The π–π dispersion coefficient between tetrathiafulvalene and diformamide

Tetrathiafulvalene, C₆H₄S₄, has the SMILES C1=CSC(=C2SC=CS2)S1, whose order numbers its heavy atoms. It is held planar, with these (y, z) in Å and their images under y → −y and z → −z: C1 (0.67, −3.15), S3 (−1.46, −1.62), C4 (0, −0.67). Hydrogens lie on the outer bisectors, with C–H = 1.09 Å. It is described by 14 π electrons (90 more are frozen) in 10 orbitals: π₁² π₂² π₃² π₄² π₅² π₆² π₇² of Hartree–Fock (RHF) in 6-31G, and the 3 virtual π combinations closest to the STO-3G space.

Diformamide, C₂H₃NO₂, is the planar all-trans zigzag O–CH–NH–CH–O, numbered 1 to 5 in that order. Its chain bonds lie in the yz plane at ±30° to +y, with the even atoms towards +z, and all its angles are 120°. Its bonds, and their symmetric copies, are O1–C2 = 1.21, C2–N3 = 1.39, C–H = 1.09 and N–H = 1.01 Å. It is described by 6 π electrons (32 more are frozen) in 5 orbitals: π₁² π₂² π₃² of Hartree–Fock (RHF) in cc-pVDZ, and the 2 virtual π combinations closest to the STO-3G space.

Each is in the lowest totally symmetric singlet state of its Coulomb Hamiltonian, whose rounded integrals define a finite-basis problem. Let s and ω be the squared transition dipoles along an axis i and the excitation energies of tetrathiafulvalene, s′ and ω′ those of diformamide along j, and X_ij = Σss′/(ω + ω′). Bound the dispersion energy −C₆/R⁶ in atomic units from moments of the two spectra. Bounds are rounded outwards. Widths are taken from the printed bounds; other table entries, intermediate steps and diagnostics use unrounded values.

As exceptions, the intervals for C₆, the geometric mean and Tang's rule come from other printed intervals.

In each energy, 1/(ω + ω′) has derivatives of alternating sign. So Gauss's rule from k Lanczos steps (a₁ is the mean ω, b₁ its spread) bounds X from below, and Radau's, with one more line at the gap Δ, from above. The ground states and gaps come from untimed diagonalizations, and are then verified. Each row gives a spectrum's main excitation, its moments, and both rules as strengths at energies (π orbitals give no dipole along x):
spectrum | largest part | Δ | Σs | a₁ | b₁ | Radau, k = 1 | a₂ | Gauss, k = 2
tetrathiafulvalene, z | 55% π₇ → π₈ | 0.332 | 6.102 | 0.3867 | 0.0698 | 3.780 at 0.3320, 2.323 at 0.4757 | 0.6458 | 5.737 at 0.3691, 0.365 at 0.6634
tetrathiafulvalene, y | 32% π₆ → π₁₀ | 0.321 | 6.747 | 0.4506 | 0.0752 | 1.700 at 0.3210, 5.047 at 0.4942 | 0.6025 | 5.771 at 0.4196, 0.976 at 0.6334
diformamide, y | 82% π₃ → π₄ | 0.378 | 4.476 | 0.3969 | 0.0742 | 4.204 at 0.3780, 0.272 at 0.6885 | 0.8645 | 4.371 at 0.3854, 0.105 at 0.8760
diformamide, z | 56% π₁ → π₅ | 0.447 | 1.029 | 0.5890 | 0.103 | 0.356 at 0.4470, 0.672 at 0.6644 | 0.9030 | 0.944 at 0.5580, 0.085 at 0.9340

The gaps alone give X_zy ≤ 6.102×4.476/(0.332 + 0.378) ≈ 38.5, and the means give X_zy ≥ 6.102×4.476/(0.3867 + 0.3969) ≈ 34.8. The two-line Radau spectra give X_zy ≤ 3.780×4.204/0.7100 + 3.780×0.272/1.0205 + 2.323×4.204/0.8537 + 2.323×0.272/1.1642 ≈ 35.4, and the Gauss ones X_zy ≥ 5.737×4.371/0.7545 + 5.737×0.105/1.2451 + 0.365×4.371/1.0488 + 0.365×0.105/1.5394 ≈ 35.2. Averaged over orientations, C₆ = ⅔(X_zy + X_zz + X_yy + X_yz).
k | Lanczos ms | X_zy | X_zz | X_yy | X_yz | C₆ | width/middle
1 | 3 | [34.85, 35.37] | [6.43, 6.55] | [35.63, 36.18] | [6.67, 6.79] | [55.72, 56.60] | 1.6%
2 | 6 | [35.269, 35.306] | [6.5149, 6.5205] | [36.059, 36.093] | [6.7582, 6.7632] | [56.400, 56.456] | 0.099%
3 | 10 | [35.3021, 35.3037] | [6.51926, 6.51958] | [36.0862, 36.0882] | [6.76193, 6.76224] | [56.4463, 56.4492] | 0.0051%

From k = 2, taking only tetrathiafulvalene to k = 3 closes 59% of the unrounded width, and taking only diformamide there closes 36%.

At a fixed orientation, the pair of axes along the separation (listed first) counts four times and each transverse pair once. For example:
axes of tetrathiafulvalene | parallel axes of diformamide | C₆ | k = 3
x, y, z | x, y, z | X_yy + X_zz | [42.6054, 42.6078]
x, y, z | x, z, y | X_yz + X_zy | [42.0640, 42.0660]
x, y, z | z, x, y | X_zy | [35.3021, 35.3037]
x, y, z | y, x, z | X_zz | [6.51926, 6.51958]
z, x, y | x, y, z | X_yz | [6.76193, 6.76224]
z, x, y | x, z, y | X_yy | [36.0862, 36.0882]
z, x, y | z, x, y | X_yy + 4X_zz | [62.1632, 62.1666]

With up to 14 steps, the like pairs' coefficients are C in [133.10, 133.11] (tetrathiafulvalene) and C′ in [23.940, 23.941] (diformamide). Their geometric mean, [56.448, 56.452], is an upper bound by Cauchy–Schwarz. With the mean polarizabilities α in [21.026, 21.027] and α′ in [8.8485, 8.8486], Tang's rule 2CC′/(Cα′/α + C′α/α′) gives [56.446, 56.450], which overlaps the enclosure.